Lowest energy at 8 flux quanta per cell in a square lattice with plane group p4mm

A spinless charge in the infinite plane has H = (−i∇ − A)² + V, with

V = −0.6 C₁ + 0.2 C₂ − 0.3 C₃
C₁ = cos x cos y
C₂ = cos 2x + cos 2y
C₃ = cos 2x cos y + cos x cos 2y

Lengths are in units of a/2π and energies of (2πħ/a)²/2m, for a square of side a. Reciprocal vectors G = (h, j) have integer entries, and |G|² = h² + j². The field B = curl A is uniform, and B times the cell's area is 2π × 8. Bound the bottom E₀ of the spectrum.

Bounds are rounded outwards (lower ones down, upper ones up) unless marked ≈, and the factors exp(−X/2) and √(1 − exp(−X)) below are rounded up. Percentages come from the printed numbers.

The cell's area is 4π², so B ≈ 1.2732395, and without V the Landau levels are (2n + 1)B. Term by term V ≥ −(0.6×1 + 0.2×2 + 0.3×2) = −1.6, and subdividing the cell proves V ≥ v = −0.801. Hence E₀ ≥ B + v ≥ 0.472. By the diamagnetic inequality, E₀ is also at least its value with no field, which plane waves put above −0.057. To mix the two, let K = (−i∇ − A)² ≥ B and write H = 0.8K + (0.2K + V). The bracket is at least the bottom of −0.2∇² + V, which plane waves put above −0.218. So E₀ ≥ 0.8B − 0.218 ≥ 0.800, better than either.

Let P project on the lowest Landau level. It turns a wave exp(iG·r) into exp(−X/2) times a unitary, with X = |G|²/2B. These are the waves of V and V²:

wave | G² | sum of coefficients' sizes ≤ | X | exp(−X/2) ≤
C₁ | 2 | 1 | 0.785 | 0.676
C₂ | 4 | 2 | 1.571 | 0.456
C₃ | 5 | 2 | 1.963 | 0.375
C₄ = cos x + cos y | 1 | 2 | 0.393 | 0.822
C₅ = cos 2x cos 2y | 8 | 1 | 3.142 | 0.208
C₆ = cos 3x + cos 3y | 9 | 2 | 3.534 | 0.171
C₇ = cos 3x cos y + cos x cos 3y | 10 | 2 | 3.93 | 0.141
C₈ = cos 3x cos 2y + cos 2x cos 3y | 13 | 2 | 5.11 | 0.078
C₉ = cos 4x + cos 4y | 16 | 2 | 6.28 | 0.044
C₁₀ = cos 4x cos y + cos x cos 4y | 17 | 2 | 6.68 | 0.036
C₁₁ = cos 3x cos 3y | 18 | 1 | 7.07 | 0.030
C₁₂ = cos 4x cos 2y + cos 2x cos 4y | 20 | 2 | 7.85 | 0.020

So ‖PVP‖ ≤ 0.6×0.676 + 0.4×0.456 + 0.6×0.375 = 0.813. Each wave leaks out of the level with amplitude √(1 − exp(−X)), so the squared coupling to higher levels is at most (0.6×0.738 + 0.4×0.891 + 0.6×0.928)² ≤ 1.839. It's also at most ‖PV²P‖, and
V² = 0.175 − 0.195 C₁ + 0.1125 C₂ + 0.03 C₃ + 0.03 C₄ + 0.17 C₅ + 0.09 C₆ − 0.075 C₇ + 0.03 C₈ + 0.0425 C₉ − 0.06 C₁₀ + 0.045 C₁₁ + 0.0225 C₁₂
makes that at most 0.175 + 0.195×0.676 + 0.225×0.456 + 0.06×0.375 + 0.06×0.822 + 0.17×0.208 + 0.18×0.171 + 0.15×0.141 + 0.06×0.078 + 0.085×0.044 + 0.12×0.036 + 0.045×0.03 + 0.045×0.02 ≤ 0.584. The two blocks of H are at least B − 0.813 ≥ 0.4602 and 3B + v ≥ 3.0187. The 2×2 matrix with that diagonal and squared coupling 0.584 gives E₀ ≥ 0.249, which is no improvement. From above, the level's Gaussian state damps each wave by exp(−X). Centred at (0, 0)π, where C₁ ≈ 1.00, C₂ ≈ 2.00 and C₃ ≈ 2.00, it gives E₀ ≤ 0.999.

The unitaries for (1, 0) and (0, 1) commute up to exp(±2πi × 1/8), so they reduce to 8×8 clock and shift matrices, times phases exp(iθ₁) and exp(iθ₂). Now let P keep N levels. At each θ, Ritz's method gives an upper bound. Any E < (2N + 1)B + v is a lower one if no eigenvalue falls below it on subtracting [PV²P − (PVP)²]/[(2N + 1)B + v − E] (Schur). The best state's energy is stationary in θ, so a grid of half-spacing δ misses it by at most ½Σ|V(G)|(|h| + |j|)²δ² ≈ 4.70δ², an allowance that the lower bounds include.

N | (2N + 1)B + v | E₀ ≥ | E₀ ≤ | width/(B − E₀) | allowance for θ | time
1 | 3.02 | 0.927 | 0.967 | 12% | 0.00025 | 1.2 s
2 | 5.57 | 0.943 | 0.957 | 4.3% | 0.00025 | 1.7 s
4 | 10.66 | 0.9472 | 0.9484 | 0.37% | 2.8×10⁻⁵ | 4.2 s
8 | 20.84 | 0.947492 | 0.947525 | 0.010% | 2.8×10⁻⁵ | 15 s

So 0.947492 ≤ E₀ ≤ 0.947525, and the lattice lowers the energy by between 0.325714 and 0.325748. The lowest level's upper bound alone finds 94% of the proved 0.325714. At other fields:

flux quanta | B | E₀ | B − E₀
0 | 0 | [−0.057, −0.056] | [0.056, 0.057]
4 | 0.6366 | [0.419, 0.421] | [0.215, 0.218]
8 | 1.2732395 | [0.947492, 0.947525] | [0.325714, 0.325748]
16 | 2.5465 | [2.083, 2.084] | [0.462, 0.464]